The best shape of cluster for the extended Hubbard model on the triangular bilayer at n = 1

Spin-½ electrons move on an infinite two-dimensional lattice with sites A and B in each cell. Each cell's bonds, with the far end's cell offset in brackets, are of two types:
  α: A–A(1,0), B–B(1,0), A–A(0,1), B–B(0,1), A–A(1,1), B–B(1,1), with t = 1
  β (between the layers): A–B, with t = 2
Each site has seven bonds.

  H = Σ_bonds [−t T_ij + V q_i q_j] + Σ_sites (U/2) q_i²,

with T_ij = Σ_σ (c†_iσ c_jσ + h.c.) and q_i = n_i − 1. Here V = 1.5 and U = 8. There is n = 1 electron per site, and e is the ground-state energy per site.

Which of these clusters of five sites gives the highest lower bound on e? Sites are named by position, so B10 is site B of cell (1,0).
  (a) A00 B00 A01 A12 A22
  (b) A01 B01 A10 A11 A22
  (c) A00 B00 A01 B11 A12
  (d) A01 A10 A11 B11 A22
  (e) A00 B00 A01 A12 B12
  (f) A00 B00 A01 B01 A10
  (g) A00 B00 A01 A11 A12
  (h) A00 B00 A01 A10 A11
  (i) A00 B00 A01 B01 A11

Bounds are rounded outwards (lower ones down, upper ones up), and a tiny safety margin can shift even round values. Gaps come from the printed numbers.

Averaging a ground state over the lattice's symmetries keeps its energy and gives equivalent terms equal means. All sites are equivalent. So if a cluster operator h has the same total coefficient, for each type of term, as one cell of H − μ Σ q_i, then 2e = ⟨h⟩, which is at least the lowest level λ of h over all sectors of particle number and Sᶻ. Each bound has its own best μ, and a cluster's means refer to a mixture of the lowest states of h with the right density. A cell has six α bonds and one β bond, so with the sites numbered as listed, equal weights are:
cluster | bonds | shape | weight of a bond (α, β) | of a site
(a) | α 13 34 45, β 12 | path | 2, 1 | 2/5
(b) | α 14 34 45, β 12 | tree | 2, 1 | 2/5
(c) | α 13 24 35, β 12 | path | 2, 1 | 2/5
(d) | α 13 23 35, β 34 | star | 2, 1 | 2/5
(e) | α 13 34, β 12 45 | path | 3, 1/2 | 2/5
(f) | α 13 15 24, β 12 34 | 4-ring, one dangling site | 2, 1/2 | 2/5
(g) | α 13 14 34 35 45, β 12 | two triangles, one dangling site | 6/5, 1 | 2/5
(h) | α 13 14 15 35 45, β 12 | two triangles, one dangling site | 6/5, 1 | 2/5
(i) | α 13 15 24 35, β 12 34 | triangle, 4-ring | 3/2, 1/2 | 2/5

Upper bounds come from trial states. Uncorrelated sites, filled at random so as to minimize just the on-site terms, have energy 0. A Hartree–Fock state in a tripled cell (local spins up to 0.37, hardly any net spin) gives e ≤ −1.0558. Separate strips holding 5/7 of the bonds, in matrix-product states of bond dimension 120, give e ≤ −1.0873. A gap is the distance from a lower bound to −1.0873, relative to the energy 1.0873 gained over the uncorrelated sites.

Each bound is at its best μ. N lists the particle numbers in one optimal mixture, with uncertified probabilities.
cluster | equal weights | optimized weights | gap | N | seconds
(a) | −5.0227 | −4.7670 | 338% | 4 (0.244), 5 (0.512), 6 (0.244) | 0.2
(b) | −4.6989 | −4.3683 | 302% | 4 (0.243), 5 (0.514), 6 (0.243) | 0.2
(c) | −5.0714 | −4.8074 | 342% | 4 (0.237), 5 (0.526), 6 (0.237) | 0.2
(d) | −3.6381 | −3.2864 | 202% | 2 (0.263), 5 (0.474), 8 (0.263) | 0.1
(e) | −5.1822 | −4.8083 | 342% | 4 (0.25), 5 (0.50), 6 (0.25) | 0.1
(f) | −4.6885 | −4.0077 | 269% | 2 (0.01), 4 (0.28), 5 (0.42), 6 (0.28), 8 (0.01) | 0.3
(g) | −3.3700 | −3.0398 | 180% | 4 (0.086), 5 (0.828), 6 (0.086) | 0.2
(h) | −3.3320 | −2.6932 | 148% | 3 (0.041), 4 (0.075), 5 (0.726), 6 (0.158) | 0.2
(i) | −3.5486 | −2.9833 | 174% | 4 (0.083), 5 (0.834), 6 (0.083) | 0.2

Cluster (h) is best either way. Reweighting helps (f) most, by 0.6808.

The weights of (e), at μ = 0, round to
  h = −6(T_13 + T_34)/2 − 2(T_12 + T_45)/2 + 3.85(q_1² + q_4²)/2 + 0.33(q_2² + q_5²)/2 + 3.82 q_3² + 9(q_1 q_3 + q_3 q_4)/2 + 1.5(q_1 q_2 + q_4 q_5)/2.
With 0, 1, 2, … electrons the lowest levels are about 18.50, 3.39, −5.89, −8.03, −9.616, −9.617, −9.616, −8.03, −5.89, 3.39, 18.50. The proved minimum gives e ≥ −9.6169/2 ≥ −4.8085. A separate certificate, not shown, has less rounded coefficients, and its own minimum over all particle numbers gives −4.8083.

The weights of (i), at μ = 1.52, round to
  h = −2.31 T_13 − 2.92(T_15 + T_35)/2 − 0.77 T_24 − 2(T_12 + T_34)/2 + 6.05(q_1² + q_3²)/2 + 0.1(q_2² + q_4²)/2 + 1.85 q_5² + 3.47 q_1 q_3 + 6.37(q_1 q_5 + q_3 q_5)/2 − 0.84 q_2 q_4 + 1.5(q_1 q_2 + q_3 q_4)/2 − 2.42(q_1 + q_3)/2 + 0.44(q_2 + q_4)/2 − 1.06 q_5.
The levels are about 21.54, 6.75, −3.86, −5.90, −5.967, −5.966, −5.970, −5.70, −3.35, 3.84, 15.46. The proved minimum gives e ≥ −5.9704/2 = −2.9852. A separate certificate with less rounded coefficients gives −2.9833.

For (h), at μ = 0.21, h is the sum over rows of the coefficient times the average of the operators.
operators | equal share | mean at equal shares (uncertified) | optimized coefficient, rounded
T_ij on α bonds, total −6:
  T_13, T_14 | 2/5 | 0.48 | −3.12
  T_15 | 1/5 | 0.46 | −1.72
  T_35, T_45 | 2/5 | 1.23 | −1.16
q_i², total 8:
  q_1² | 1/5 | 0.43 | 5.43
  q_2² | 1/5 | 0.40 | 0.53
  q_3², q_4² | 2/5 | 0.26 | 1.07
  q_5² | 1/5 | 0.42 | 0.97
q_i q_j on α bonds, total 9:
  q_1 q_3, q_1 q_4 | 2/5 | −0.03 | 4.78
  q_1 q_5 | 1/5 | −0.04 | 3.15
  q_3 q_5, q_4 q_5 | 2/5 | −0.17 | 1.07
q_i, total −0.42:
  q_1 | 1/5 | −0.01 | −0.3
  q_2 | 1/5 | 0.16 | 0.52
  q_3, q_4 | 2/5 | −0.04 | −0.14
  q_5 | 1/5 | −0.06 | −0.5
The terms that leave no choice add −2 T_12 + 1.5 q_1 q_2.
The levels are about 18.92, 2.77, −5.00, −5.392, −5.389, −5.387, −5.384, −4.95, −4.28, 2.58, 18.08. The proved minimum gives e ≥ −5.3919/2 ≥ −2.6960. A separate certificate with less rounded coefficients gives −2.6932. Equal weights let ⟨T_35⟩ exceed ⟨T_15⟩ by 0.77, and the optimum brings both to about 0.81.

The gap 1.6059 of (h) splits among the terms of H by the difference of their uncertified means:
term | coefficient per site | mean in the bound | in the best trial state | part of the gap
T_ij on α bonds | −3 | 0.8126 | 0.1402 | 2.017
T_ij on β bonds | −1 | 1.2325 | 1.2706 | −0.038
q_i² | 4 | 0.3812 | 0.1876 | −0.774
q_i q_j on α bonds | 4.5 | −0.0950 | −0.0103 | 0.381
q_i q_j on β bonds | 0.75 | −0.1606 | −0.1338 | 0.020

Two shapes can share H, each adding its own λ. Pairing (h) with (i) gives −2.6787 and with (f) −2.6862, and pairing it with (a), (b), (c), (d), (e) or (g) gains nothing at this precision.

Result: −2.6787 ≤ e ≤ −1.0873, a gap of 146%. The lower bound comes from pairing (h) with (i), by a separate certificate that is not shown. The best mean-field energy found, −1.0558, is too high by 0.0315 to 1.6229.

With U and V set to zero, the optimized bounds become (a) −5.3624, (b) −5.0971, (c) −5.3589, (d) −4.0001, (e) −5.3589, (f) −4.6667, (g) −4.0703, (h) −3.8573 and (i) −4.0001, so the lead is unchanged.